Classical Heisenberg spins on the strained kagome lattice, with J₁, J₂, J₃ and J₄

The infinite strained kagome lattice has sites (1,−1), (1,1) of type A and (2,0) of type B, repeated with periods (4,0) and (2,2), with metric R² = x² + 4y². Each site has a classical unit vector S in three dimensions, and H = Σ J Sᵢ·Sⱼ, counting each pair once, with couplings labelled by symmetry class.

class | R² | example | pairs per site
1 | 4 | (−1,1) to (1,1), A–A | 2/3
2 | 5 | (1,1) to (2,0), A–B | 4/3
3 | 13 | (1,1) to (−2,0), A–B | 4/3
4 | 16 | (1,−1) to (1,1), A–A, no site at its midpoint | 2/3

Bound the ground-state energy per site, E₀, for (J₁, J₂, J₃, J₄) = (−3, −1, 1, 1), (3, −2, 1, 1), (5, 4, −1, −2) and (5, −2, 1, −1).

Decimal bounds are rounded outwards (lower ones down, upper ones up). Gaps come from the printed bounds.

The Luttinger–Tisza method relaxes |S| = 1 on every site to ⟨|S|²⟩ = 1 on average. The energy is then a quadratic form in Fourier modes, so E₀ ≥ min λ(k), where λ is the lowest eigenvalue of Λ = ½ Σ J e^(ik·r), summed over the separations r from one sublattice to another. Here k·r = ux + vy, and the sublattices are those of (1,1), (1,−1) and (2,0). The nonzero upper entries are
Λ₁₂ = J₁ cos 2u + J₄ cos 2v
Λ₁₃ = J₂ cos(u−v) + J₃ cos(3u+v)
Λ₂₃ = J₂ cos(u+v) + J₃ cos(3u−v)

Symmetric points of the zone, with some exact eigenvalues, are:
k₁ = (0°, 0°): −J₁ − J₄, and two more
k₂ = (45°, 45°): J₂ − J₃, 0, J₃ − J₂
k₃ = (0°, 90°): J₁ − J₄, 0, J₄ − J₁

For (−3, −1, 1, 1), in terms of each class's mean C = ⟨Sᵢ·Sⱼ⟩, the energy per site is E = −2C₁ − (4/3)C₂ + (4/3)C₃ + (2/3)C₄ ≥ −16/3. A squared sum of the spins a, b, c, … of a cluster is never negative, and averaging it over the cluster's symmetry images constrains these means. Brackets give the classes of its pairs. Elaborate squares can do better than simple ones, but are listed only where they match the best bound from λ.
On the triangle a (2,0), b (−1,1), c (1,1) [bc in class 1; ac in 2; ab in 3], L₁ = ⟨|a + 2b − 2c|²⟩ = 9 − 8C₁ − 4C₂ + 4C₃ ≥ 0.
On the triangle a (1,−1), b (2,0), c (1,1) [ab, bc in 2; ac in 4], L₂ = ⟨|2a − b + 2c|²⟩ = 9 − 8C₂ + 8C₄ ≥ 0.
On (1,−1), (−2,0), (1,1) [ab, bc in 3; ac in 4], L₃ = ⟨|2a + b + 2c|²⟩ = 9 + 8C₃ + 8C₄ ≥ 0. So E + 3 = (1/4)L₁ + (1/24)L₂ + (1/24)L₃ ≥ 0.
In floating point, λ = −2, −2, −4 at the symmetric points. The least found is −4, at k₃. That is weaker than the bound so far. The eigenvector at (0°, 90°) would need |S|² = (3/2, 3/2, 0) on the sublattices.
Lyons and Kaplan fix ⟨|S|²⟩ on each type of site, so a shift of Λ’s diagonal that sums to zero costs unit spins nothing. Adding 1 on A and −2 on B lifts the least λ to −3, at k₂ and k₃.
Coplanar spins at azimuth k·r + φ on the site at r (one φ for each sublattice), with k = (0°, 90°), φ = (0°, 0°, 0°), all at polar angle 90° (as whenever none is given), have C = (1, 0, 0, −1) and E = −8/3. Noncoplanar spins, optimized in the 12-site cell with periods (8,0), (4,4) (directions not listed), have C = (0.87509331, 0.24990667, −0.24990667, −0.87509331) and E ≤ −2.9999. So −3 ≤ E₀ ≤ −2.9999. Relative to the size of the upper bound, the gaps were 78% (bonds) and 0.0033% (squares, at the level of rounding).

For (3, −2, 1, 1), E = 2C₁ − (8/3)C₂ + (4/3)C₃ + (2/3)C₄ ≥ −20/3.
On the sites of L₃, L₄ = ⟨|a + b + c|²⟩ = 3 + 4C₃ + 2C₄ ≥ 0.
On the rectangle a (1,−1), b (3,−1), c (1,1), d (3,1) [ab, cd in 1; ac, bd in 4; ad, bc in a further class 5, with R² = 20], ⟨|c + d − a − b|²⟩ = 4 + 4C₁ − 4C₄ − 4C₅, so 1 + C₁ − C₄ − C₅ ≥ 0. On a (1,−1), b (3,−1), c (2,0), d (1,1), e (3,1) [ab, de in 1; ac, bc, cd, ce in 2; ad, be in 4; ae, bd in 5], ⟨|2a + 2b − 2c + d + e|²⟩ = 14 + 10C₁ − 24C₂ + 8C₄ + 8C₅, so 7 + 5C₁ − 12C₂ + 4C₄ + 4C₅ ≥ 0. Adding these two with weights 4 and 1 cancels C₅ and leaves L₅ = 11 + 9C₁ − 12C₂ ≥ 0. So E + 31/9 = (1/3)L₄ + (2/9)L₅ ≥ 0.
Here λ = −4, −3, −2 at the symmetric points. The least found is −4, at k₁. That is weaker than the bound so far. The eigenvector at (0°, 0°) would need |S|² = (3/2, 3/2, 0) on the sublattices.
Adding 5/9 on A and −10/9 on B lifts the least λ to −31/9, at k₁. The eigenvector at (0°, 0°) would need |S|² = (3/2, 3/2, 0) on the sublattices.
Coplanar spins with k = (−64.7°, 24.2°), φ = (0°, 0°, 0°) have C = (−0.63473, 0.38980, −0.88464, 0.66393) and E ≤ −3.0458. Noncoplanar spins with k = (−58.7°, 0°), φ = (0°, 0°, 0°) and polar angles (145.8°, 34.2°, 90°) have C = (−0.82946, 0.29201, −0.56078, −0.36812) and E ≤ −3.4307. So −31/9 ≤ E₀ ≤ −3.4307. The gaps were 94% (bonds) and 0.40% (squares).

For (5, 4, −1, −2), E = (10/3)C₁ + (16/3)C₂ − (4/3)C₃ − (4/3)C₄ ≥ −34/3.
On the sites of L₁, ⟨|2b + c − a|²⟩ = 6 + 4C₁ − 2C₂ − 4C₃, so L₆ = 3 + 2C₁ − C₂ − 2C₃ ≥ 0.
On (−1,1), (1,1), (0,2) [ab in 1; ac, bc in 2], L₇ = ⟨|a + b + c|²⟩ = 3 + 2C₁ + 4C₂ ≥ 0. So E + 107/15 = (4/15)L₆ + (7/5)L₇ + (4/5)(1 − C₃) + (4/3)(1 − C₄) ≥ 0.
Here λ = −3, −5, −7 at the symmetric points. The least found is −7.2143, at k = (20.4°, 90°). That is weaker than the bound so far. The eigenvector there would need |S|² = (1.25, 1.25, 0.50) on the sublattices.
Adding 5/7 on A and −10/7 on B lifts the least λ to −7.0308, at k = (27°, 90°). A grid of N steps along each reciprocal period misses at most B(2π/N)²/8, where B sums bounds on Λ's second derivatives in those phases. With B = 25/4, the grid N = 8192 (refined only where needed, in interval arithmetic) has the least λ = −7.0308, and so proves E₀ ≥ −7.0309.
Coplanar spins with k = (27°, 90°), φ = (0°, 180°, 180°) have C = (−0.58779, −0.45399, 0.98769, 1) and E ≤ −7.0308. So −7.0309 ≤ E₀ ≤ −7.0308. The gaps were 61% (bonds), 1.5% (squares) and 0.0014% (Lyons–Kaplan, all from the grid and rounding).

For (5, −2, 1, −1), E = (10/3)C₁ − (8/3)C₂ + (4/3)C₃ − (2/3)C₄ ≥ −8.
On the sites of L₁, ⟨|a + 2b + c|²⟩ = 6 + 4C₁ + 2C₂ + 4C₃, so L₈ = 3 + 2C₁ + C₂ + 2C₃ ≥ 0. So E + 532/99 = (26/99)L₅ + (16/33)L₈ + (4/11)(1 + C₃) + (2/3)(1 − C₄) ≥ 0.
Here λ = −4, −3, −6 at the symmetric points. The least found is −6, at k₃. That is weaker than the bound so far. The eigenvector at (0°, 90°) would need |S|² = (3/2, 3/2, 0) on the sublattices.
Adding 53/50 on A and −53/25 on B lifts the least λ to −5.2880, at k = (20.6°, 90°). With B = 17/4, the grid N = 8192 has the least λ = −5.2880, and so proves E₀ ≥ −5.2881.
Coplanar spins with k = (20.6°, 90°), φ = (0°, 180°, 0°) have C = (−0.75241, 0.35184, −0.88130, 1) and E ≤ −5.2880. So −5.2881 ≤ E₀ ≤ −5.2880. The gaps were 51% (bonds), 1.6% (squares) and 0.0019% (Lyons–Kaplan, all from the grid and rounding).